The Ising ferromagnet in a field on a three-dimensional net with coordination 5 and 6, from its Lee–Yang zeros

The infinite net has sites A, B and C in each cell (r₁,r₂,r₃). The bonds are A–B, A–B(0,1,0), A–C, A–C(0,1,0), A–C(0,0,−1), B–B(0,1,0), B–C(1,0,0), C–C(0,1,0) and their translates, where a bare letter means cell 0. Relative to all spins up, each bond of unlike spins has weight u = e^(−2βJ) = 2/3, and each down spin z = e^(−2βh) = 1/2. Bound p = lim (ln Z)/N per site.

Bounds are rounded outwards (lower ones down, upper ones up), and the table's gaps come from the printed numbers.

By Lee and Yang all zeros lie at z = e^(iθ), so p is the mean of g(x) = ½ ln(1/4 + (1/2)x) over x = 2 − 2cos θ in [0, 4], and g's derivatives alternate in sign. The cluster expansion p = Σ bₖzᵏ gives cₖ = ⟨cos kθ⟩ = −k bₖ, and then ⟨x⟩ = 2 − 2c₁, ⟨x²⟩ = 6 − 8c₁ + 2c₂, and so on.

A cell has two sites of coordination 5 and one site of coordination 6, eight bonds, two triangles and two four-rings. Expanding the density of down spins on Weitz's tree of self-avoiding walks gives, per cell of three sites:
3b₁ = 2u⁵ + u⁶, so c₁ = −256/2187
3b₂ = 3u⁸ + 4u⁹ − 3u¹⁰ − 4u¹¹ − (3/2)u¹², so c₂ ≈ −0.07418
3b₃ = u⁹ + 5u¹¹ + 16u¹² − 9u¹³ − 35u¹⁴ − (31/3)u¹⁵ + 16u¹⁶ + 14u¹⁷ + (10/3)u¹⁸, so c₃ ≈ −0.05822
3b₄ = 4u¹² + 6u¹³ + 6u¹⁴ + 48u¹⁵ − (7/2)u¹⁶ − 204u¹⁷ − 123u¹⁸ + 196u¹⁹ + (439/2)u²⁰ + 6u²¹ − 95u²² − 52u²³ − (35/4)u²⁴, so c₄ ≈ −0.04533
3b₅ = u¹³ + 2u¹⁴ + 13u¹⁵ + 40u¹⁶ + 23u¹⁷ + 71u¹⁸ + 37u¹⁹ − 860u²⁰ − 1042u²¹ + 1303u²² + 2460u²³ + 32u²⁴ − (9818/5)u²⁵ − 1129u²⁶ + 274u²⁷ + 516u²⁸ + 198u²⁹ + (126/5)u³⁰, so c₅ ≈ −0.03893
The next cₖ are about −0.0338, −0.0297, −0.0261.

For k = 0, 1, …, the moments mₖ = ⟨xᵏ⟩ begin 1, 4886/2187, 3607462/531441, then about 22.7379, 79.7969, 287.771. The means of (4 − x)xᵏ begin 3862/2187, 1141730/531441, then about 4.41439, 11.1548, 31.4167. These means, and the rules and series below, use the unrounded cₖ.

A Gauss, Radau or Lobatto rule replaces the spectrum by a few weighted nodes with the same moments up to order K, fixing none, one or both ends of x's range as nodes. The others are the roots of a polynomial that is orthogonal under the weight which vanishes at those ends. The rule integrates a Hermite interpolant of g, whose remainder has one sign, so rules with a node at 0 give lower bounds and the others upper bounds.
K = 1: Lobatto gives 0.4415 g(0) + 0.5585 g(4) ≈ −0.306 + 0.226, so p ≥ −0.080.
   Gauss gives g(2.234), so p ≤ 0.157.
K = 2: Radau gives 0.2647 g(0) + 0.73530 g(3.0384) ≈ −0.1835 + 0.2098, so p ≥ 0.026.
   Radau gives 0.6344 g(1.217) + 0.3656 g(4) ≈ −0.048 + 0.148, so p ≤ 0.100.
K = 3: Lobatto gives 0.1801 g(0) + 0.5375 g(2.055) + 0.2824 g(4) ≈ −0.1248 + 0.0658 + 0.1145, so p ≥ 0.055.
   Gauss, from the roots of x² − 4.2144x + 2.6274, gives 0.4529 g(0.7608) + 0.5471 g(3.454) ≈ −0.104 + 0.186, so p ≤ 0.082.
K = 4: Radau, from the roots of x² − 5.06846x + 5.22231, gives 0.1315 g(0) + 0.41908 g(1.4388) + 0.4494 g(3.630) ≈ −0.091 − 0.007 + 0.163, so p ≥ 0.065.
   Radau, from the roots of x² − 3.212209x + 1.408133, gives 0.345404 g(0.523774) + 0.4309 g(2.688) + 0.2237 g(4) ≈ −0.1157 + 0.1005 + 0.0907, so p ≤ 0.076.

Gaps are relative to the last row's midpoint, p ≈ 0.0713.
K | p ≥ | p ≤ | gap/p
5 | 0.0688 | 0.0731 | 6.0%
6 | 0.0702 | 0.0721 | 2.7%
7 | 0.07087 | 0.07164 | 1.1%
8 | 0.07112 | 0.07146 | 0.48%
These rules and 8 exact moments took 2 s. Up to K = 1 the lower rules don't beat the trivial p ≥ 0. The cluster expansion begins with about 0.0585277 + 0.00927290 + 0.00242604 + 0.000708268 ≈ 0.07093. Over a range of z, until the bounds grow wide, K = 8 gives:
z | p ≥ | p ≤
1/10 | 0.012097 | 0.012098
1/4 | 0.031938 | 0.031940
1/2 | 0.07112 | 0.07146
3/4 | 0.117 | 0.129

The magnetization is M = ⟨(3/4)/(1/4 + (1/2)x)⟩. That function's derivatives have the opposite signs, so the K = 8 rules swap sides and give 0.8189 ≤ M ≤ 0.8248. Using only |cₖ| ≤ 1 beyond order 8 would leave a gap of 0.00079 in p, 2.3 times the one in the row K = 8.